Raising a lower bound with batches of operators: 10 electrons in 8 orbitals of the molecule [NH2][Al]=[O]

The molecule AlH₂NO (SMILES [NH2][Al]=[O]). It lies in the yz plane. Bond lengths in Å: Al–O 1.57. We keep 10 electrons in 8 atom-centred combinations of RHF/6-31G orbitals, and freeze the other 20. They are 1 = sp(Al→O), 2 = sp(O→Al), 3 = sp(O), 4 = px(N), 5 = px(O), 6 = py(Al), 7 = py(O), 8 = px(Al).

Let a_p and b_p remove an up and a down electron from orbital p, and E_pq = a_p†a_q + b_p†b_q. Then H = Σ h_pq E_pq + ½ Σ (pq|rs) (E_pq E_rs − δ_qr E_ps) is defined by these rounded integrals, with h_pq = h_qp and (pq|rs) = (qp|rs) = (rs|pq). Any others are set to zero. That can drop small repulsion integrals, apart from their mean field, which we add to h. With that and the rounding, this H is only a model of the active space. Energies are in millihartree.
h11 = −3091, h22 = −5627, h33 = −5299, h44 = −2345, h55 = −5151, h66 = −2493, h77 = −5163, h88 = −2480, h12 = −523, h13 = −198, h23 = −469, h45 = −61, h48 = −23, h58 = −37, h67 = −20
(11|11) = 368, (11|22) = 406, (11|33) = 331, (11|44) = 196, (11|55) = 366, (11|66) = 301, (11|77) = 366, (11|88) = 299, (22|22) = 942, (22|33) = 623, (22|44) = 175, (22|55) = 733, (22|66) = 283, (22|77) = 736, (22|88) = 280, (33|33) = 840, (33|44) = 148, (33|55) = 709, (33|66) = 238, (33|77) = 712, (33|88) = 236, (44|44) = 654, (44|55) = 157, (44|66) = 237, (44|77) = 157, (44|88) = 241, (55|55) = 774, (55|66) = 255, (55|77) = 699, (55|88) = 259, (66|66) = 320, (66|77) = 262, (66|88) = 283, (77|77) = 779, (77|88) = 253, (88|88) = 321
(12|12) = 16, (13|13) = 14, (14|14) = 2, (15|15) = 15, (16|16) = 43, (17|17) = 15, (18|18) = 41, (23|23) = 22, (25|25) = 86, (26|26) = 2, (27|27) = 86, (28|28) = 2, (35|35) = 105, (36|36) = 5, (37|37) = 105, (38|38) = 4, (48|48) = 4, (57|57) = 39, (58|58) = 5, (67|67) = 5, (68|68) = 19
(11|12) = 37, (11|13) = −22, (11|23) = 12, (11|48) = −8, (11|58) = 11, (11|67) = 11, (22|12) = 32, (22|13) = −2, (22|23) = 63, (22|45) = 12, (22|48) = −11, (22|58) = −7, (22|67) = −10, (33|12) = 2, (33|13) = 42, (33|23) = 15, (33|45) = 13, (33|48) = −9, (33|58) = −15, (33|67) = −18, (44|12) = 2, (44|13) = −13, (44|45) = 9, (44|48) = −2, (44|58) = −7, (44|67) = −7, (55|12) = 17, (55|13) = 21, (55|23) = 57, (55|45) = 13, (55|48) = −11, (55|58) = −11, (55|67) = −12, (66|12) = 20, (66|13) = −23, (66|23) = 6, (66|58) = 2, (66|67) = 3, (77|12) = 17, (77|13) = 21, (77|23) = 58, (77|45) = 12, (77|48) = −10, (77|58) = −9, (77|67) = −14, (88|12) = 20, (88|13) = −24, (88|23) = 6, (88|58) = 3, (88|67) = 2
(12|13) = −8, (12|23) = 2, (12|58) = 5, (12|67) = 5, (13|23) = −3, (13|58) = −2, (13|67) = −2, (14|15) = −3, (14|18) = −6, (14|25) = −3, (14|35) = −2, (14|38) = 2, (15|18) = 17, (15|25) = 15, (15|28) = 2, (15|35) = 19, (15|38) = −4, (16|17) = 18, (16|26) = 3, (16|27) = 18, (16|36) = −12, (16|37) = 14, (17|26) = 2, (17|27) = 14, (17|36) = −4, (17|37) = 19, (18|25) = 17, (18|28) = 3, (18|35) = 14, (18|38) = −11, (23|45) = 2, (23|58) = −2, (23|67) = −2, (24|25) = 2, (24|35) = 2, (25|34) = 2, (25|35) = 58, (25|38) = −7, (26|27) = −2, (26|37) = −3, (27|36) = −7, (27|37) = 58, (28|35) = −2, (34|35) = 3, (35|38) = −9, (36|37) = −10, (57|68) = 3, (58|67) = 3

E₀ is the lowest energy of this finite-basis H for 10 electrons with total spin 0. ⟨H⟩ is linear in the moments γ_pq = ⟨E_pq⟩ and Γ(pq|rs) = ⟨E_pq E_rs⟩ − δ_qr γ_ps, the spin-free one- and two-electron reduced density matrices (RDMs). As H is real, we can take the state to be real, with γ_pq = γ_qp and Γ(pq|rs) = Γ(rs|pq) = Γ(qp|sr). Minimizing ⟨H⟩ over all values of the moments that meet a chosen set of necessary conditions is a semidefinite program, and gives a lower bound (the variational 2-RDM method, or bootstrap).

Our operators are the excitations E_pq, the triplet excitations M_pq = √6 b_p†a_q, the singlet pairs S_pq = b_q a_p + b_p a_q, the triplet pairs T_pq = √6 a_q a_p, the hole pairs S† and T†, and c_p = √2 a_p and c†. The square roots only clear fractions. Averaging a state over all directions of its spin leaves γ and Γ unchanged, so we always do so, for trial states too. Then γ and Γ determine the averages of our operators' products.

The N-representability conditions that we impose are:
- Sum rules, two for the number of electrons and one for the total spin: Σ γ_pp = 10, Σ_r Γ(pq|rr) = 9γ_pq and Σ_r Γ(pr|rq) = −3γ_pq.
- Box bounds: 0 ≤ γ_pp ≤ 2, 0 ≤ Γ(pp|qq) ≤ 4, and any other γ is within ±1 and Γ within ±2.
- ⟨A†A⟩ ≥ 0 for each single operator A above.
- The square O†O has ⟨O†O⟩ ≥ 0 for every real combination O of the operators in a chosen basis, so that their moment matrix ⟨A†B⟩ is positive semidefinite. It has a block for each type of operator, and the constant 1 counts as type E. Complete blocks give the P (S, T), Q (S†, T†) and G (E, M) conditions.

This H is small enough to diagonalize, so we do that first. To make a trial state, we take the main kets of the exact lowest state, and optimize and round their amplitudes. This trial state, which we don't normalize, gives an upper bound. In its kets, pq creates the singlet pair a_p†b_q† + a_q†b_p†, and pp creates a_p†b_p†.
ψ = 100|22 33 44 55 77⟩ + 74|22 33 44 55 67⟩ + 72|12 33 44 55 77⟩ + 65|22 33 44 58 77⟩ + 42|12 33 44 55 67⟩ + 40|11 33 44 55 77⟩ + 37|12 33 44 58 77⟩ + 32|22 33 48 55 77⟩ + 25|22 33 44 58 67⟩ + 25|22 33 48 55 67⟩ + 23|12 33 48 55 77⟩ + 21|22 33 44 55 66⟩ − 21|22 33 45 77 88⟩ + 18|22 33 44 77 88⟩ + 16|11 33 44 55 67⟩ + 15|11 33 44 58 77⟩ + 14|12 33 48 55 67⟩ + 13|11 33 48 55 77⟩ − 11|12 33 45 77 88⟩ + 9|12 33 44 58 67⟩ + 8|12 33 44 55 66⟩ − 8|22 33 45 67 88⟩ + 7|12 33 44 77 88⟩ + 7|22 33 48 55 66⟩ + 6|22 33 55 77 88⟩ − 5|11 22 33 44 55⟩ − 5|11 33 45 77 88⟩ + 5|11 33 48 55 67⟩ − 4|11 22 33 44 77⟩ + 4|12 33 55 77 88⟩ + 4|16 27 33 44 55⟩ + 4|22 33 55 67 88⟩ + 3|11 33 44 55 66⟩ + 3|11 33 44 58 67⟩ − 3|12 33 45 67 88⟩ + 3|13 22 44 55 67⟩ + 3|13 22 44 58 77⟩ + 3|18 25 33 44 77⟩ + 3|22 33 44 58 66⟩ + 3|22 33 44 67 88⟩ − 3|22 44 55 66 77⟩ − 2|11 22 33 44 58⟩ − 2|11 22 33 44 67⟩ − 2|11 23 44 55 67⟩ − 2|11 23 44 55 77⟩ − 2|11 23 44 58 77⟩ + 2|11 33 44 77 88⟩ + 2|11 33 55 77 88⟩ + 2|12 33 48 55 66⟩ + 2|12 33 55 67 88⟩ + 2|13 22 44 58 67⟩ + 2|22 33 44 57 68⟩ − 2|22 44 55 77 88⟩ − |11 23 44 58 67⟩ − |11 23 48 55 67⟩ − |11 33 45 67 88⟩ + |12 33 44 58 66⟩ + |12 33 44 67 88⟩ − |12 44 55 66 77⟩ + |13 22 44 55 66⟩ − |13 22 45 77 88⟩ + |13 22 48 55 67⟩ + |15 26 33 44 78⟩ + |16 27 33 48 55⟩ + |17 28 33 44 56⟩
Its energy is U ≈ −25673.955, and its correlation energy, counted from the determinant of its most occupied natural orbitals, is 56. The orbitals hold 0.49, 1.52, 2.00, 1.84, 1.71, 0.39, 1.61 and 0.44 electrons. By the gap we mean U minus the lower bound, and by a gain or loss a rise or fall of the lower bound. We also solve with complete blocks beforehand, and use that bound and E₀ to judge our progress and decide when to stop.

We start from the 153 operators that come nearest to annihilating ψ, and add 21 by a quick search that, after each solve, takes the candidate with the highest estimated gain per operator. That gives this basis:
Block E: all but the constant, E13, E15, E17, E23, E24, E33, E63, E64, E65, E82, E83, E84 and E87
Block M: all but M12, M14, M18, M22, M23, M24, M27, M61, M62, M64, M65, M66, M67, M68, M73, M74, M75, M77, M81, M82, M83, M84, M85, M86, M87 and M88
Block S: S11, S13, S14, S15, S16, S17, S18, S26, S28, S36, S38, S46, S48, S56, S66, S68, S78, S88
Block S†: all but S11†, S12†, S15†, S16†, S17†, S18†, S26†, S28†, S48†, S56†, S58†, S66†, S67†, S68† and S78†
Block T: all but T23, T24, T25, T27, T34, T35, T37, T45, T47 and T57
Block T†: all but T15†, T16†, T17†, T18†, T26†, T28†, T56†, T68† and T78†
Block c: c1, c6, c8
Block c†: all but c6† and c8†
The bound is then −25718.4.

For a large molecule, one solve for each operator is too slow, so here we add batches of up to 10. A candidate is an operator or small group that would give its block a negative eigenvalue at the minimizer, and its square is that of the lowest eigenvector. In each round we shortlist up to 80 candidates, by cheap estimates that use ψ. Choices are made before rounding, and ties or very near ties are broken arbitrarily. Gains, losses and computed bounds follow from the rounded gaps, so a very small gain or loss shows as zero. Moments, matrix entries, weights and other diagnostics are each rounded from unrounded values, so they can disagree in the last digits, or show as zero when small. Numbers are computed in floating point unless they are called proved. Proved bounds are rounded outwards, and the windows between them come from the printed numbers, as do percentages. By the minimizer we mean the optimal moments, taken near their analytic centre if they aren't unique.

If a square averages to −v at the minimizer, forcing it up to zero should raise the bound by about kv²/2, where k is its stiffness. A new operator often gains more than that, since it allows other squares too. One extra solve gives the stiffness of every square: 1/k = gᵀ(∇²Φ)⁻¹g, where g is the gradient of that average with respect to the independent moments, and Φ = −μ Σ log det is the interior-point solver's barrier, summed over the blocks and scalar inequalities, at the central path's point with μ = gap/200.

Candidates can overlap, if they push the minimizer the same way. With C_ij = g_iᵀ(∇²Φ)⁻¹g_j, the overlap of two is C_ij/√(C_ii C_jj), and a batch's joint estimate is the maximum of w·v − wᵀCw/2 over weights w ≥ 0. We fill batches in several ways: by violation per operator, by estimate per operator, by whatever adds most to the joint estimate per operator, and by estimate within each of the two most promising blocks, if that gives a full batch that is new. To offset the factors √6, we divide the violations in blocks M, T and T† by 3 before comparing them. We then solve again for each batch and keep the best. The gains of single candidates and pairs are shown only for comparison, and the pairs are mostly those with the lowest and highest overlaps.

The dual solution is a certificate: it writes ⟨H⟩ as the bound plus nonnegative terms, such as weighted squares. A term's slack is its value in ψ, so the slacks add up to the gap and show where the bound, or ψ, falls short. In a tight certificate, an operator's square can therefore have a large weight only if the operator nearly annihilates ψ. A certificate's split into squares isn't unique, so squares that we quote in different places can come from different splits.

Round 1. The gap is 44.4.
Terms with most slack, taking at most one from each block: the square of E44 + 0.68 E88 + 0.62 E66 − 0.54 E22 + … with weight 134 has 10; the square of S44† + 0.87 S55† + 0.69 S77† + 0.65 S23† + … with weight 23 has 2.5.
The candidates in any of the batches:
add | lowest eigenvector of the enlarged matrix | eigenvalue −v | eigenvector's square in ψ | k | kv²/2 | gain
1 | 0.3 E76 + 0.3 E66 + 0.3 E21 − 0.7 + … | −0.0071 | 0.024 | 14000 | 0.4 | 3.9
E13 | 0.6 E31 + 0.4 E48 − 0.3 E76 + 0.1 E13 + … | −0.031 | 0.050 | 220 | 0.1 | 2.0
E15 | 0.7 E25 + 0.4 E38 + 0.4 E15 − 0.3 E28 + … | −0.064 | 0.012 | 190 | 0.4 | 2.2
E17 | 0.6 E27 + 0.5 E37 + 0.4 E17 + 0.2 E71 + … | −0.079 | 0.015 | 740 | 2.3 | 5.0
E24 | 0.6 E24 + 0.6 E41 − 0.4 E28 + 0.3 E14 + … | −0.083 | 0.014 | 7.9 | <0.1 | 0.3
E33 | 0.6 E33 − 0.4 E76 − 0.3 E21 − 0.2 E44 + … | −0.066 | 0.044 | 370 | 0.8 | 3.9
E63 | 0.6 E73 − 0.5 E36 + 0.3 E71 + 0.3 E63 + … | −0.079 | 0.024 | 210 | 0.7 | 1.5
E82 | 0.6 E41 + 0.5 E81 − 0.5 E42 − 0.4 E82 + … | −0.11 | 0.015 | 42 | 0.3 | 0.5
E83 | 0.6 E43 − 0.5 E38 + 0.4 E83 + 0.3 E53 + … | −0.10 | 0.010 | 42 | 0.2 | 1.4
E84 | 0.4 E48 + 0.4 E84 − 0.4 E88 + 0.3 E31 + … | −0.20 | 0.043 | 24 | 0.5 | 4.1
E87 | 0.5 E46 − 0.4 E87 − 0.4 E57 + 0.3 E86 + … | −0.16 | 0.033 | 0.42 | <0.1 | 0.3
M18 | 0.6 M38 + 0.6 M28 + 0.5 M18 + 0.2 M53 + … | −0.13 | 0.043 | 100 | 0.8 | 1.4
M27 | 0.7 M36 + 0.6 M27 + 0.3 M17 − 0.2 M26 + … | −0.14 | 0.022 | 42 | 0.4 | 1.3
M66 | 0.9 M76 + 0.2 M66 + 0.2 M54 − 0.1 M32 + … | −0.091 | 0.014 | 160 | 0.7 | 1.5
M77 | 0.9 M76 + 0.3 M31 − 0.3 M77 + 0.1 M58 + … | −0.14 | 0.027 | 94 | 0.9 | 2.5
M81 | 0.6 M81 − 0.5 M25 + 0.4 M42 + 0.3 M52 + … | −0.12 | 0.020 | 110 | 0.8 | 1.6
S47 | 0.8 S68 − 0.4 S47 − 0.3 S56 + 0.2 S46 + … | −0.17 | 0.066 | 0.22 | <0.1 | 0.0
S11† | 0.7 S33† − 0.6 S22† + 0.2 S11† − 0.2 S55† + … | −0.083 | 0.017 | 440 | 1.5 | 2.3
S12† | 0.6 S22† − 0.5 S33† + 0.4 S44† + 0.4 S12† + … | −0.17 | 0.040 | 40 | 0.6 | 2.9
S15† | 0.5 S15† + 0.5 S25† + 0.5 S35† − 0.4 S14† + … | −0.033 | 0.0019 | 1100 | 0.6 | 2.4
S16† | 0.8 S37† + 0.6 S27† − 0.2 S16† + … | −0.029 | 0.0078 | 680 | 0.3 | 0.9
S17† | 0.7 S37† + 0.6 S27† + 0.4 S17† + … | −0.11 | 0.009 | 600 | 3.6 | 6.7
S18† | 0.7 S24† − 0.5 S14† − 0.4 S18† − 0.2 S34† + … | −0.18 | 0.027 | 39 | 0.6 | 1.2
S48† | 0.7 S48† + 0.5 S44† − 0.4 S33† + 0.2 S88† + … | −0.14 | 0.011 | 85 | 0.8 | 2.0
S58† | 0.6 S58† − 0.5 S33† + 0.4 S44† + 0.2 S88† + … | −0.18 | 0.023 | 77 | 1.2 | 2.5
S66†, S67† | 0.6 S77† + 0.6 S67† − 0.4 S33† + 0.3 S66† + … | −0.34 | 0.050 | 1.0 | 0.1 | 4.7
S67† | 0.7 S33† − 0.5 S77† − 0.4 S67† + 0.3 S44† + … | −0.14 | 0.055 | 73 | 0.7 | 2.0
S68† | 0.8 S47† − 0.4 S68† − 0.4 S46† + 0.2 S57† | −0.23 | 0.052 | 0.21 | <0.1 | 0.0
S78† | 0.7 S57† + 0.5 S78† + 0.4 S47† − 0.3 S46† | −0.11 | 0.001 | 120 | 0.7 | 1.3
T56† | 0.8 T57† + 0.5 T56† − 0.4 T46† + 0.06 T47† | −0.051 | 0.0040 | 240 | 0.3 | 0.9
T78† | 0.5 T47† − 0.5 T78† + 0.5 T57† − 0.4 T46† | −0.062 | 0.0092 | 96 | 0.2 | 0.4
Some pairs of them:
one | other | overlap | gain from both
E87 | S68† | 0.95 | 0.9
S47 | S68† | 0.97 | 0.1
S12† | S67† | 0.07 | 4.3
S78† | T78† | −0.50 | 3.1
The batches:
filled by | candidates | sum of estimates | joint estimate | gain
most violated | S68†; E84; S18†; S58†; S12†; S66†, S67†; S47; E87; S48† | 3.8 | 2.4 | 13.8
highest estimates | S17†; E17; S11†; S58†; M77; S48†; M18; E33; M81; S67† | 13.4 | 8.4 | 20.5
best joint estimate | S17†; S11†; S67†; S58†; S15†; M66; S78†; T78†; M27; T56† | 9.9 | 12 | 25.2
block S† only | S17†; S11†; S58†; S48†; S67†; S78†; S15†; S18†; S12†; S16† | 10.6 | 10 | 25.3
block E only | E17; E33; E63; E84; E15; 1; E82; E83; E13; E24 | 5.7 | 4.6 | 17.7
We keep S11†, S12†, S15†, S16†, S17†, S18†, S48†, S58†, S67† and S78†. The operator S11† + 1.8 S12† puts an electron into the bonding combination of sp(Al→O) and sp(O→Al), φ1 + 1.8φ2 (where φ_p is orbital p), which already holds 1.98 electrons. So its square averages to only 0.081 in ψ, against 2.2 for S11† alone. The new certificate has S11† in the square of S12† + 0.83 S22† + 0.76 S13† + 0.4 S11† + …, with weight 73, and its cross terms with S11† supply −90 of the coefficient −396 of γ13 in ⟨H⟩.

Round 2. The gap is 19.07.
Terms with most slack: the square of E44 − 0.58 E22 + 0.51 E88 + 0.48 E66 + … with weight 77 has 4.1; the square of S33† + 0.46 S44† + 0.4 S77† + 0.39 S13† + … with weight 77 has 1.2.
The candidates in any of the batches:
add | eigenvector | −v | in ψ | k | kv²/2 | gain
E64 | 0.7 E78 − 0.5 E74 + 0.4 E68 − 0.3 E64 + … | −0.071 | 0.018 | 0.23 | <0.01 | 0.06
E65 | 0.7 E78 − 0.5 E75 + 0.4 E68 − 0.4 E65 + … | −0.10 | 0.026 | 0.18 | <0.01 | 0.00
E82 | 0.6 E41 + 0.5 E82 + 0.4 E52 − 0.4 E81 + … | −0.064 | 0.016 | 410 | 0.84 | 1.78
E87 | 0.5 E46 − 0.5 E47 − 0.4 E87 + 0.4 E56 + … | −0.10 | 0.015 | 0.19 | <0.01 | 0.63
M12 | 0.6 M48 + 0.5 M11 − 0.4 M12 − 0.3 M58 + … | −0.063 | 0.023 | 220 | 0.44 | 0.86
M14 | 0.6 M28 − 0.6 M25 + 0.3 M34 + 0.1 M14 + … | −0.037 | 0.0080 | 890 | 0.61 | 0.90
M18 | 0.5 M25 − 0.5 M28 − 0.4 M38 − 0.3 M18 + … | −0.015 | 0.0095 | 1400 | 0.16 | 0.24
M22 | 0.6 M58 − 0.5 M22 − 0.4 M11 + 0.3 M21 + … | −0.10 | 0.009 | 280 | 1.4 | 2.35
M27 | 0.7 M36 + 0.6 M27 + 0.3 M17 − 0.3 M26 + … | −0.046 | 0.013 | 81 | 0.09 | 0.20
M61 | 0.6 M36 − 0.5 M26 + 0.4 M72 + 0.3 M61 + … | −0.0081 | 0.019 | 540 | 0.02 | 0.08
M66 | 0.9 M76 + 0.3 M66 − 0.2 M48 − 0.2 M31 + … | −0.067 | 0.010 | 240 | 0.54 | 0.90
M77 | 0.8 M76 − 0.4 M58 − 0.3 M31 − 0.2 M77 + … | −0.047 | 0.0094 | 470 | 0.52 | 0.72
M81 | 0.6 M41 + 0.6 M81 + 0.3 M42 + 0.3 M52 + … | −0.045 | 0.014 | 350 | 0.35 | 0.38
M84 | 0.7 M76 + 0.5 M44 + 0.4 M84 + 0.3 M54 + … | −0.19 | 0.068 | 0.045 | <0.01 | 0.26
M86 | 0.8 M56 + 0.5 M86 + 0.4 M47 − 0.2 M46 + … | −0.048 | 0.0073 | 160 | 0.18 | 0.46
M88 | 0.6 M88 − 0.5 M76 + 0.3 M44 + 0.3 M48 + … | −0.053 | 0.022 | 190 | 0.27 | 0.41
S12 | 0.7 S11 + 0.6 S66 + 0.4 S88 − 0.3 S12 + … | −0.032 | 0.024 | 500 | 0.26 | 0.41
S22 | 0.7 S11 + 0.5 S66 + 0.4 S88 − 0.1 S22 + … | −0.015 | 0.036 | 800 | 0.09 | 0.16
S23 | 0.7 S66 + 0.4 S13 + 0.4 S88 − 0.3 S23 + … | −0.011 | 0.051 | 280 | 0.02 | 0.07
S24 | 0.7 S14 − 0.6 S18 − 0.4 S24 + 0.3 S28 + … | −0.033 | 0.0084 | 790 | 0.43 | 0.58
S25 | 0.6 S18 + 0.6 S15 − 0.4 S28 − 0.3 S25 + … | −0.019 | 0.010 | 1100 | 0.20 | 0.24
S33 | 0.8 S66 + 0.5 S88 + 0.4 S11 + 0.05 S33 + … | −0.011 | 0.070 | 560 | 0.03 | 0.10
S47 | 0.7 S68 − 0.4 S47 − 0.4 S56 + 0.3 S46 + … | −0.12 | 0.034 | 0.14 | <0.01 | 0.00
S58 | 0.7 S88 + 0.6 S66 + 0.3 S11 − 0.2 S58 + … | −0.011 | 0.038 | 550 | 0.03 | 0.07
S67, S77 | 0.8 S66 − 0.6 S67 + 0.3 S77 + 0.1 S11 + … | −0.15 | 0.029 | 160 | 1.8 | 2.33
S56† | 0.8 S57† + 0.5 S56† + 0.3 S47† − 0.1 S78† + … | −0.025 | 0.0026 | 890 | 0.28 | 0.84
S66† | 0.6 S77† + 0.5 S67† + 0.3 S33† + 0.3 S66† + … | −0.12 | 0.044 | 3.3 | 0.02 | 2.29
S68† | 0.7 S47† − 0.5 S68† − 0.4 S46† + 0.3 S57† + … | −0.16 | 0.034 | 0.091 | <0.01 | 0.14
T17† | 0.8 T37† + 0.5 T27† + 0.3 T17† − 0.2 T36† | −0.012 | 0.0009 | 1300 | 0.09 | 0.23
T18† | 0.8 T24† − 0.4 T14† − 0.3 T18† + 0.2 T35† + … | −0.062 | 0.014 | 250 | 0.48 | 0.74
T78† | 0.7 T57† − 0.5 T46† − 0.5 T78† − 0.07 T47† | −0.089 | 0.0092 | 400 | 1.6 | 1.67
Some pairs of them:
one | other | overlap | gain from both
E64 | M84 | 1.00 | 0.37
E64 | S67, S77 | 0.00 | 2.43
M12 | S12 | −0.25 | 1.41
M84 | S47 | 1.00 | 0.33
The batches:
filled by | candidates | sum of estimates | joint estimate | gain
most violated | S68†; S66†; S47; E87; E65; S67, S77; E64; E82; M84 | 2.66 | 2.5 | 6.07
highest estimates | T78†; M22; S67, S77; E82; M14; M66; M77; T18†; M12 | 8.23 | 4.0 | 6.63
best joint estimate | T78†; M22; S67, S77; M14; T17†; S56†; S12; M81; M61 | 6.41 | 4.7 | 6.53
block S only | S67, S77; S24; S12; S25; S22; S33; S58; S23; S47 | 2.86 | 2.2 | 3.73
block M only | M22; M14; M66; M77; M12; M81; M88; M86; M18; M27 | 4.56 | 2.1 | 4.22
We keep E82, M12, M14, M22, M66, M77, S67, S77, T18† and T78†. The operator E82 − 1.8 E81 takes an electron from the antibonding combination of sp(O→Al) and sp(Al→O), φ2 − 1.8φ1, which holds only 0.019 electrons. So its square averages to only 0.071 in ψ, against 1.2 for E82 alone. The new certificate has E82 in the square of E51 + 0.86 E18 + 0.55 E28 + 0.42 E81 − 0.22 E82 + …, with weight 25.

Round 3. The gap is 12.44.
Terms with most slack: the square of E44 − 0.69 E22 + 0.61 E88 + 0.45 E58 + … with weight 92 has 1.9; the square of S33† + 0.46 S77† + 0.42 S55† + 0.32 S44† + … with weight 89 has 1.0.
The off-diagonal moments that lower the minimizer's energy most, relative to ψ, are γ23 = −0.018 (−0.025 in ψ; coefficient −938 in ⟨H⟩, counting every term with this moment), γ48 = 0.510 (0.486 in ψ; coefficient −46 in ⟨H⟩), Γ(22|48) = 0.78 (0.73 in ψ; coefficient −22 in ⟨H⟩) and Γ(48|55) = 0.94 (0.89 in ψ; coefficient −22 in ⟨H⟩).
The candidates in any of the batches:
add | eigenvector | −v | in ψ | k | kv²/2 | gain
1 | 0.5 E44 + 0.3 E31 + 0.3 E88 − 0.7 + … | −0.00085 | 0.0042 | 81000 | 0.03 | 0.32
E13 | 0.4 E11 − 0.4 E77 + 0.3 E76 − 0.06 E13 + … | −0.0061 | 0.010 | 19000 | 0.35 | 0.80
E15 | 0.8 E25 − 0.4 E28 + 0.3 E18 + 0.2 E15 + … | −0.0031 | 0.0029 | 8800 | 0.04 | 0.12
E17 | 0.7 E26 − 0.6 E27 + 0.3 E72 − 0.2 E17 + … | −0.0052 | 0.0067 | 2800 | 0.04 | 0.12
E23 | 0.4 E11 − 0.4 E31 + 0.3 E58 + 0.09 E23 + … | −0.0042 | 0.0057 | 31 | <0.01 | 0.57
E33 | 0.6 E44 − 0.4 E33 + 0.4 E88 + 0.4 E31 + … | −0.0047 | 0.0063 | 5700 | 0.06 | 0.32
E63 | 0.5 E36 − 0.5 E26 − 0.5 E72 + 0.2 E63 + … | −0.010 | 0.013 | 1900 | 0.10 | 0.37
E64 | 0.7 E78 − 0.5 E74 + 0.4 E68 − 0.3 E64 + … | −0.084 | 0.015 | 0.16 | <0.01 | 0.23
E65 | 0.8 E78 − 0.4 E75 + 0.4 E68 − 0.3 E65 + … | −0.063 | 0.020 | 0.13 | <0.01 | 0.00
E84 | 0.4 E44 − 0.4 E88 − 0.4 E55 + 0.3 E84 + … | −0.021 | 0.0067 | 2.0 | <0.01 | 0.79
E87 | 0.5 E56 + 0.5 E46 − 0.4 E87 − 0.4 E57 + … | −0.11 | 0.016 | 0.11 | <0.01 | 0.00
M61 | 0.5 M36 + 0.5 M72 − 0.4 M71 + 0.3 M61 + … | −0.014 | 0.020 | 680 | 0.07 | 0.18
M62 | 0.6 M36 − 0.5 M26 + 0.5 M72 + 0.2 M62 + … | −0.036 | 0.038 | 250 | 0.16 | 0.42
M67 | 0.6 M48 + 0.4 M67 + 0.4 M58 − 0.4 M66 + … | −0.26 | 0.077 | 0.022 | <0.01 | 0.42
M84 | 0.7 M76 + 0.4 M44 + 0.4 M84 + 0.3 M54 + … | −0.18 | 0.040 | 0.028 | <0.01 | 0.00
M85 | 0.7 M76 + 0.5 M45 + 0.3 M85 + 0.3 M55 + … | −0.14 | 0.024 | 0.032 | <0.01 | 0.12
S12 | 0.7 S11 + 0.5 S66 + 0.3 S88 − 0.3 S12 + … | −0.017 | 0.017 | 930 | 0.13 | 0.22
S33 | 0.7 S66 − 0.5 S67 + 0.3 S88 + 0.04 S33 + … | −0.0073 | 0.028 | 3000 | 0.08 | 0.15
S47 | 0.8 S68 − 0.4 S47 + 0.3 S46 − 0.3 S56 + … | −0.090 | 0.042 | 0.075 | <0.01 | 0.00
S57 | 0.8 S68 − 0.4 S57 + 0.4 S56 − 0.3 S46 + … | −0.045 | 0.036 | 0.089 | <0.01 | 0.00
S26† | 0.7 S37† − 0.6 S26† − 0.3 S16† + 0.1 S17† + … | −0.013 | 0.0024 | 240 | 0.02 | 0.05
S56† | 0.7 S57† + 0.5 S56† − 0.4 S46† + 0.3 S47† + … | −0.014 | 0.0017 | 1600 | 0.16 | 0.50
S66† | 0.5 S67† + 0.4 S77† + 0.4 S33† + 0.3 S66† + … | −0.064 | 0.030 | 3.4 | 0.01 | 1.19
S68† | 0.7 S47† − 0.5 S68† + 0.5 S57† − 0.3 S46† + … | −0.16 | 0.036 | 0.056 | <0.01 | 0.04
T45 | 0.9 T58 + 0.3 T45 − 0.05 T48 + … | −0.015 | 0.014 | 750 | 0.08 | 0.21
T16† | 0.8 T37† − 0.5 T36† + 0.2 T27† − 0.09 T16† | −0.0086 | 0.0032 | 1800 | 0.07 | 0.14
T26† | 0.8 T37† − 0.5 T36† + 0.3 T27† + 0.2 T26† | −0.0059 | 0.0019 | 1700 | 0.03 | 0.09
T56† | 0.7 T57† + 0.6 T56† + 0.4 T47† − 0.3 T46† + … | −0.024 | 0.0051 | 950 | 0.27 | 0.68
Some pairs of them:
one | other | overlap | gain from both
E64 | E65 | 0.00 | 0.24
M67 | S68† | 1.00 | 0.46
M85 | S57 | 1.00 | 0.12
S26† | T26† | −0.44 | 0.32
The batches:
filled by | candidates | sum of estimates | joint estimate | gain
most violated | S68†; E87; S47; M67; E64; S66†; E65; M84; M85; S57 | 0.01 | 0.01 | 2.21
highest estimates | E13; T56†; S56†; M62; S12; E63; T45; S33; M61; T16† | 1.47 | 1.2 | 2.70
best joint estimate | E13; T56†; S56†; M62; S12; S33; S26†; T45; E17; T26† | 1.32 | 1.4 | 2.80
block E only | E13; E63; E33; E15; E17; 1; E87; E64; E84; E23 | 0.62 | 0.49 | 2.67
We keep E13, E17, M62, S12, S33, S26†, S56†, T45, T26† and T56†.

Round 4. The gap is 9.64.
The candidates in any of the batches:
add | eigenvector | −v | in ψ | k | kv²/2 | gain
1 | 0.4 E44 + 0.4 E88 + 0.2 E58 − 0.6 + … | −0.00039 | 0.0025 | 150000 | 0.01 | 0.16
E15 | 0.8 E25 − 0.4 E28 + 0.3 E18 + 0.2 E15 + … | −0.0044 | 0.0027 | 8200 | 0.08 | 0.21
E23 | 0.7 E48 − 0.5 E23 − 0.3 E44 − 0.3 E13 + … | −0.012 | 0.0083 | 0.046 | <0.01 | 0.12
E33 | 0.6 E44 + 0.5 E88 − 0.4 E33 − 0.2 E22 + … | −0.0019 | 0.0040 | 9000 | 0.02 | 0.16
E63 | 0.8 E61 + 0.3 E72 − 0.2 E62 − 0.1 E63 + … | −0.0026 | 0.0031 | 19000 | 0.06 | 0.16
E64 | 0.7 E78 − 0.5 E74 + 0.4 E68 − 0.3 E64 + … | −0.087 | 0.015 | 0.12 | <0.01 | 0.18
E65 | 0.8 E78 − 0.4 E75 + 0.3 E68 − 0.3 E65 + … | −0.063 | 0.020 | 0.10 | <0.01 | 0.01
E83 | 0.7 E81 + 0.3 E52 + 0.3 E34 − 0.1 E83 + … | −0.0014 | 0.0027 | 12 | <0.01 | 0.04
E84 | 0.4 E44 − 0.4 E88 − 0.3 E32 + 0.3 E84 + … | −0.018 | 0.0079 | 0.53 | <0.01 | 0.42
E87 | 0.5 E46 + 0.5 E56 − 0.4 E87 − 0.4 E57 + … | −0.12 | 0.016 | 0.084 | <0.01 | 0.03
M27 | 0.6 M26 + 0.4 M71 − 0.4 M72 − 0.4 M27 + … | −0.0027 | 0.010 | 2900 | 0.01 | 0.04
M67 | 0.6 M48 + 0.4 M67 + 0.4 M58 − 0.3 M66 + … | −0.26 | 0.073 | 0.017 | <0.01 | 0.36
M81 | 0.6 M81 + 0.5 M41 + 0.3 M42 + 0.3 M52 + … | −0.0057 | 0.011 | 870 | 0.01 | 0.03
M84 | 0.7 M76 + 0.4 M44 + 0.4 M84 + 0.3 M54 + … | −0.20 | 0.041 | 0.022 | <0.01 | 0.01
M85 | 0.7 M76 + 0.4 M45 + 0.3 M85 + 0.3 M55 + … | −0.14 | 0.030 | 0.023 | <0.01 | 0.07
S22 | 0.6 S66 − 0.5 S12 − 0.4 S67 + 0.2 S22 + … | −0.0080 | 0.010 | 3700 | 0.12 | 0.24
S23 | 0.7 S66 − 0.5 S67 + 0.4 S11 − 0.06 S23 + … | −0.00037 | 0.011 | 7100 | <0.01 | 0.01
S27 | 0.8 S16 − 0.5 S26 + 0.4 S17 − 0.1 S27 + … | −0.0012 | 0.0042 | 5200 | <0.01 | 0.01
S37 | 0.8 S16 − 0.5 S26 + 0.2 S17 − 0.004 S37 + … | −0.0000044 | 0.0030 | 4900 | <0.01 | 0.00
S44 | 0.6 S88 + 0.6 S11 − 0.4 S48 + 0.1 S44 + … | −0.016 | 0.017 | 3.8 | <0.01 | 0.07
S45 | 0.7 S11 + 0.6 S88 − 0.3 S12 − 0.1 S45 + … | −0.0086 | 0.019 | 3.4 | <0.01 | 0.02
S47 | 0.8 S68 − 0.4 S47 + 0.3 S46 − 0.3 S56 + … | −0.10 | 0.040 | 0.060 | <0.01 | 0.00
S55 | 0.7 S66 + 0.5 S11 − 0.5 S67 + 0.007 S55 + … | −0.00011 | 0.011 | 58 | <0.01 | 0.00
S57 | 0.8 S68 − 0.4 S57 + 0.4 S56 − 0.3 S46 + … | −0.049 | 0.040 | 0.063 | <0.01 | 0.00
S58 | 0.7 S88 + 0.6 S11 + 0.3 S66 − 0.2 S58 + … | −0.0055 | 0.016 | 1200 | 0.02 | 0.03
S68† | 0.6 S47† − 0.5 S68† + 0.4 S57† − 0.3 S46† + … | −0.18 | 0.039 | 0.039 | <0.01 | 0.05
T15† | 0.8 T35† + 0.3 T25† + 0.3 T15† − 0.3 T38† + … | −0.0012 | 0.0015 | 3000 | <0.01 | 0.02
T16† | 0.8 T26† + 0.6 T27† + 0.3 T16† + 0.09 T36† + … | −0.0054 | 0.0029 | 3500 | 0.05 | 0.12
T17† | 0.7 T27† + 0.7 T17† − 0.3 T26† + 0.1 T37† + … | −0.0043 | 0.0031 | 4300 | 0.04 | 0.12
T68† | 0.5 T57† + 0.5 T47† + 0.5 T46† − 0.4 T68† + … | −0.12 | 0.015 | 0.11 | <0.01 | 0.21
Some pairs of them:
one | other | overlap | gain from both
M84 | S47 | 1.00 | 0.01
M85 | S57 | 1.00 | 0.07
S27 | T16† | −0.29 | 0.15
S44 | T15† | 0.00 | 0.08
The batches:
filled by | candidates | sum of estimates | joint estimate | gain
most violated | S68†; E87; S47; E64; M67; M84; E65; S57; M85; T68† | 0.00 | <0.01 | 1.18
highest estimates | S22; E15; E63; T16†; T17†; S58; E33; M81; 1; M27 | 0.42 | 0.35 | 0.96
best joint estimate | S22; E15; E63; T16†; E33; T17†; S58; S27; M81; T15† | 0.40 | 0.36 | 1.13
block E only | E15; E63; E33; 1; E87; E64; E65; E84; E83; E23 | 0.17 | 0.15 | 1.24
block S only | S22; S58; S27; S44; S23; S47; S45; S57; S55; S37 | 0.14 | 0.14 | 0.48
We keep the constant, E15, E23, E33, E63, E64, E65, E83, E84 and E87.

Round 5. The gap is 8.40.
Terms with most slack: the square of E44 + 0.42 E88 − 0.39 E48 − 1.19 + … with weight 86 has 1.0; the square of S33† + 0.58 S44† + 0.45 S55† + 0.4 S77† + … with weight 74 has 0.8; the square of M21 − 0.98 M22 + 0.45 M76 + 0.39 M58 + … with weight 41 has 0.38.
Off the diagonal, the energy is lowered most by γ13 = 0.057 (0.050 in ψ; coefficient −396 in ⟨H⟩), γ48 = 0.505 (0.486 in ψ; coefficient −46 in ⟨H⟩), Γ(18|81) = −0.126 (−0.106 in ψ; coefficient 41 in ⟨H⟩) and Γ(22|48) = 0.765 (0.731 in ψ; coefficient −22 in ⟨H⟩).
The candidates in any of the batches:
add | eigenvector | −v | in ψ | k | kv²/2 | gain
E24 | 0.6 E38 + 0.6 E24 + 0.3 E14 − 0.3 E51 + … | −0.011 | 0.0056 | 410 | 0.02 | 0.24
M18 | 0.5 M51 + 0.5 M28 + 0.4 M41 + 0.4 M18 + … | −0.0031 | 0.0089 | 1500 | 0.01 | 0.02
M23 | 0.7 M48 − 0.5 M33 − 0.3 M23 − 0.2 M13 + … | −0.0085 | 0.0086 | 190 | 0.01 | 0.10
M27 | 0.6 M26 + 0.5 M71 − 0.4 M72 − 0.4 M27 + … | −0.0029 | 0.0082 | 3700 | 0.02 | 0.03
M61 | 0.6 M71 − 0.5 M72 − 0.5 M61 − 0.3 M16 + … | −0.0065 | 0.010 | 870 | 0.02 | 0.02
M67 | 0.8 M76 + 0.4 M66 + 0.3 M58 − 0.2 M67 + … | −0.026 | 0.015 | 440 | 0.15 | 0.35
M81 | 0.5 M52 − 0.5 M51 + 0.4 M25 + 0.3 M81 + … | −0.0035 | 0.0093 | 3300 | 0.02 | 0.06
M84 | 0.6 M32 − 0.6 M44 − 0.3 M84 − 0.2 M77 + … | −0.0075 | 0.0070 | 450 | 0.01 | 0.03
M85 | 0.5 M45 − 0.4 M76 + 0.4 M48 + 0.2 M85 + … | −0.0061 | 0.010 | 1500 | 0.03 | 0.10
M86, M87 | 0.8 M56 − 0.4 M47 − 0.3 M46 + 0.3 M86 + … | −0.014 | 0.0062 | 430 | 0.04 | 0.05
S22 | 0.6 S66 − 0.5 S12 + 0.4 S11 + 0.2 S22 + … | −0.0069 | 0.0086 | 5200 | 0.12 | 0.20
S44 | 0.7 S11 + 0.5 S88 − 0.3 S48 + 0.1 S44 + … | −0.012 | 0.015 | 1000 | 0.07 | 0.08
S45 | 0.6 S11 + 0.5 S66 + 0.4 S88 − 0.1 S45 + … | −0.0080 | 0.016 | 1300 | 0.04 | 0.08
S55, S58 | 0.6 S88 + 0.4 S66 + 0.4 S11 − 0.4 S58 + … | −0.017 | 0.013 | 690 | 0.10 | 0.18
S28† | 0.7 S34† + 0.6 S28† + 0.3 S18† + 0.2 S25† + … | −0.0087 | 0.0022 | 250 | 0.01 | 0.05
S66† | 0.5 S77† + 0.5 S67† + 0.5 S44† + 0.2 S66† + … | −0.033 | 0.015 | 200 | 0.11 | 0.74
S68† | 0.6 S57† + 0.6 S46† + 0.3 S68† − 0.3 S47† + … | −0.011 | 0.0042 | 1100 | 0.07 | 0.16
T15† | 0.7 T25† + 0.6 T15† − 0.3 T34† − 0.1 T38† + … | −0.0050 | 0.0017 | 1900 | 0.02 | 0.06
T16† | 0.8 T26† + 0.6 T27† + 0.3 T16† + 0.1 T36† + … | −0.0049 | 0.0030 | 4000 | 0.05 | 0.11
T17† | 0.7 T27† + 0.7 T17† − 0.3 T26† + 0.05 T37† + … | −0.0033 | 0.0028 | 5300 | 0.03 | 0.06
T68† | 0.8 T46† − 0.5 T47† − 0.3 T68† + 0.1 T78† + … | −0.011 | 0.011 | 1300 | 0.08 | 0.12
Some pairs of them:
one | other | overlap | gain from both
E24 | M23 | 0.96 | 0.30
M23 | S28† | 0.96 | 0.14
M61 | M67 | −0.35 | 0.45
S44 | S55, S58 | 0.43 | 0.26
The batches:
filled by | candidates | sum of estimates | joint estimate | gain
most violated | S66†; S44; E24; S68†; S28†; M67; S55, S58; S45; S22 | 0.69 | 0.45 | 1.76
highest estimates | M67; S22; S66†; T68†; S68†; S44; S55, S58; T16†; S45 | 0.79 | 0.60 | 1.72
best joint estimate | M67; S22; T68†; S55, S58; S68†; T16†; M61; T15†; T17† | 0.64 | 0.75 | 1.55
block M only | M67; M85; M86, M87; M81; M61; M27; M84; M18; M23 | 0.31 | 0.33 | 0.86
We keep E24, M67, S22, S44, S45, S55, S58, S28†, S66† and S68†. The operator E24 + 0.6 E14 puts an electron into the bonding combination of sp(O→Al) and sp(Al→O), φ2 + 0.6φ1, which already holds 1.98 electrons. So its square averages to only 0.021 in ψ, against 0.45 for E24 alone. The new certificate has E24 in the square of E34 + 0.65 E24 − 0.47 E18 + 0.47 E14 − 0.45 E28 + …, with weight 48, and its cross terms with E24 supply −28 of the coefficient −46 of γ48 in ⟨H⟩.

With 50 operators added, the bound is −25680.60 and the gap is 6.64. We stop here, because little is left to gain in this way.

To judge what completing one block would gain, we can add up kv²/2 over the negative eigenvectors that it would have at the last minimizer:
block | lowest eigenvalue | Σ kv²/2 | gain
M | −0.014 | 0.17 | 0.35
S | −0.0023 | 0.03 | 0.03
T | −0.0024 | 0.01 | 0.00
T† | −0.015 | 0.33 | 0.59
Completing every block, which gives all of P, Q and G, would leave a gap of 5.82. Adding the T1 and T2 conditions as well, ⟨O†O + OO†⟩ ≥ 0 for every cubic O, would leave 2.333.

The sum-of-squares certificate for the conditions that we chose, rounded to rational numbers and verified in exact arithmetic, proves E₀ ≥ −25680.60. These are some of its main squares:
weight | operator | slack
212 | E21 − 0.74 E22 + 0.5 E11 + 0.31 E31 + … | 0.3
110 | E44 + 0.59 E88 + 0.58 E66 − 0.76 + … | 0.8
47 | M21 − 0.76 M22 + 0.3 M58 − 0.23 M12 + … | 0.2
40 | E61 + 0.97 E72 − 0.5 E71 − 0.23 E62 + … | 0.2
34 | S22† + 0.91 S12† − 0.47 S13† + 0.26 S11† + … | 0.1
16 | M11 − 0.88 M76 + 0.69 M22 + 0.63 M31 + … | 0.2
The operator E21 − 0.6 E22 takes an electron from the antibonding combination of sp(Al→O) and sp(O→Al), φ1 − 0.6φ2, which holds only 0.02 electrons. So its square averages to only 0.036 in ψ, against 0.88 for E21 alone.

With the trial state, we have proved −25680.60 ≤ E₀ ≤ −25673.95, a window of 6.65, or 12% of ψ's correlation energy. Our earlier diagonalization gave E₀ ≈ −25676.08, so the lower bound is off by 4.52 and the upper by 2.13.